Ground-state bootstrap of a circuit of four Josephson junctions on three islands

Superconducting islands 1, 2 and 3 and the ground, 0, are joined by the junctions 1–0, 1–2, 1–3 (flux phase π) and 3–0. A junction of the default area, 1, has capacitance C and Josephson energy 15, in units of e²/2C. A further capacitance 0.5C joins each of 1–2 and 2–3. H = 4nᵀc⁻¹n + V, where c is the capacitance matrix in units of C, nⱼ = −i ∂/∂φⱼ counts Cooper pairs, with no cut-off, and
  V = −15 cos φ₁ − 15 cos φ₃ + 15 cos(φ₁ − φ₃) − 15 cos(φ₁ − φ₂).
Bound the ground energy E₀ on both sides.

Bounds, including derived ones, are rounded outwards (lower ones down, upper ones up). Gaps and growth factors come from the printed numbers.

Here c = [3.5, −1.5, −1; −1.5, 2, −0.5; −1, −0.5, 2.5], so the charging energy is (38n₁² + 68n₁n₂ + 44n₁n₃ + 62n₂² + 52n₂n₃ + 38n₃²)/15. The ground state is invariant under (φ₁, φ₂, φ₃) → (−φ₁, −φ₂, −φ₃). For an angle θ, write i[H, θ] = 2κm with [θ, m] = i, and V′ = i[m, V]. The stationarity of m sin tθ is the recursion 2κt⟨m cos tθ m⟩ = ⟨V′ sin tθ⟩ − ½κt³⟨cos tθ⟩. For instance, at t = 1:
  θ = φ₁: κ = 38/15, m = (19n₁ + 17n₂ + 11n₃)/19, V′ = (285 sin φ₁ + 165 sin φ₃ − 120 sin(φ₁ − φ₃) + 30 sin(φ₁ − φ₂))/19
    ⟨m cos θ m⟩ = (4275 − 722⟨cos φ₁⟩ + 450⟨cos φ₂⟩ − 1800⟨cos φ₃⟩ − 4275⟨cos 2φ₁⟩ − 2475⟨cos(φ₁ + φ₃)⟩ + 2475⟨cos(φ₁ − φ₃)⟩ + 1800⟨cos(2φ₁ − φ₃)⟩ − 450⟨cos(2φ₁ − φ₂)⟩)/2888
  θ = φ₁ − φ₃: κ = 32/15, m = 0.5n₁ + 0.25n₂ − 0.5n₃, V′ = 7.5 sin φ₁ − 7.5 sin φ₃ − 15 sin(φ₁ − φ₃) + 3.75 sin(φ₁ − φ₂)
    ⟨m cos θ m⟩ = (−900 + 450⟨cos φ₁⟩ + 450⟨cos φ₃⟩ − 128⟨cos(φ₁ − φ₃)⟩ + 225⟨cos(φ₂ − φ₃)⟩ − 450⟨cos(2φ₁ − φ₃)⟩ − 450⟨cos(φ₁ − 2φ₃)⟩ + 900⟨cos(2φ₁ − 2φ₃)⟩ − 225⟨cos(2φ₁ − φ₂ − φ₃)⟩)/512

For a real periodic F, H is the local energy ε = (H exp F)/exp F plus a positive form in the operators ∂ⱼ − ∂ⱼF. Take
  F = 1.4 cos φ₁ + 1.4 cos φ₃ − 1.5 cos(φ₁ − φ₃) + 1.6 cos(φ₁ − φ₂)
  ∂₁F = −1.4 sin φ₁ + 1.5 sin(φ₁ − φ₃) − 1.6 sin(φ₁ − φ₂)
  ∂₂F = 1.6 sin(φ₁ − φ₂)
  ∂₃F = −1.4 sin φ₃ − 1.5 sin(φ₁ − φ₃)
  ε = (−3786 − 3455 cos φ₁ − 224 cos φ₂ − 3455 cos φ₃ + 931 cos 2φ₁ + 1078 cos(φ₁ + φ₃) + 3347 cos(φ₁ − φ₃) − 4345 cos(φ₁ − φ₂) + 480 cos(φ₂ − φ₃) + 931 cos 2φ₃ − 840 cos(2φ₁ − φ₃) + 224 cos(2φ₁ − φ₂) − 840 cos(φ₁ − 2φ₃) − 224 cos(φ₁ − φ₂ + φ₃) + 224 cos(φ₁ − φ₂ − φ₃) + 900 cos(2φ₁ − 2φ₃) − 480 cos(2φ₁ − φ₂ − φ₃) + 1024 cos(2φ₁ − 2φ₂))/375
A sum of squares proves ε ≥ −29.1, so E₀ ≥ −29.1.

At level L, an operator O combines products of up to L of V's exponentials, and of up to L − 1 with one nⱼ. Every state has ⟨O†O⟩ ≥ 0, and the ground state is stationary and has ⟨O†[H, O]⟩ ≥ 0 too. The least and greatest ⟨H⟩ that they allow bound E₀, by exactly checked semidefinite duals. The gap is from the lower bound to the best trial energy, relative to the zero-point energy, E₀ − min V ≈ 10.6.

L | operators | lower, from ⟨O†O⟩ alone | lower | upper | gap | seconds
1 | 12 | −29.23 | −28.67 | none | 0.16 | 0.1
2 | 62 | −27.17 | −27.001 | −24.86 | 0.0054 | 8

Trial states give E₀ ≤ −22.57 (a product state) and E₀ ≤ −26.944 (all |nⱼ| ≤ 9). With constraints left out at level 2:

restriction | lower | distance from the best trial energy grows by
no exponential multiplies an nⱼ | −27.32 | ×6.6
only multiples of one term's angle | −27.08 | ×2.4
⟨O†[H, O]⟩ ≥ 0 only at level 1, stationarity kept | −27.16 | ×3.8
no new operator uses φ₁ − φ₃ | −27.18 | ×4.1
no new operator uses φ₃ | −27.19 | ×4.3

The constraints bound other means too. The last two columns are uncertified.

mean of | certified at level 2, with ⟨H⟩ ≤ the trial energy | an optimum of ⟨O†O⟩ ≥ 0 at level 1 | product state
cos φ₁ | [0.34, 0.45] | 0.43 | 0.54
cos(φ₁ − φ₂) | [0.8616, 0.8677] | 0.87 | 0.71
cos(φ₁ − φ₃) | [−0.487, −0.399] | −0.47 | −0.25
cos φ₃ | [0.34, 0.45] | 0.43 | 0.46
n₁² | [1.50, 1.67] | 1.24 | 1.05
n₁n₂ | [−0.813, −0.781] | −0.70 | 0 within 10⁻⁴
n₃² | [0.77, 0.98] | 0.61 | 0.72

O = −0.8 sin φ₁ + 0.8 sin φ₃ − sin(φ₁ − φ₃) has zero mean, ⟨O[H, O]⟩ ≤ 1.99 and ⟨O²⟩ ≥ 3.396, so E₁ − E₀ ≤ 0.586 (diagonalization gives 0.298). With a flux phase of 0 on junction 1–3 instead, level 2 and a trial state put E₀ in [−46.1391, −46.1358], lower by at least 19.1. The harmonic approximation min V + ½Σω, with min V ≈ −37.5 and ω ≈ 6.32, 7.75, 8.49, gives −26.22, which is provably too high.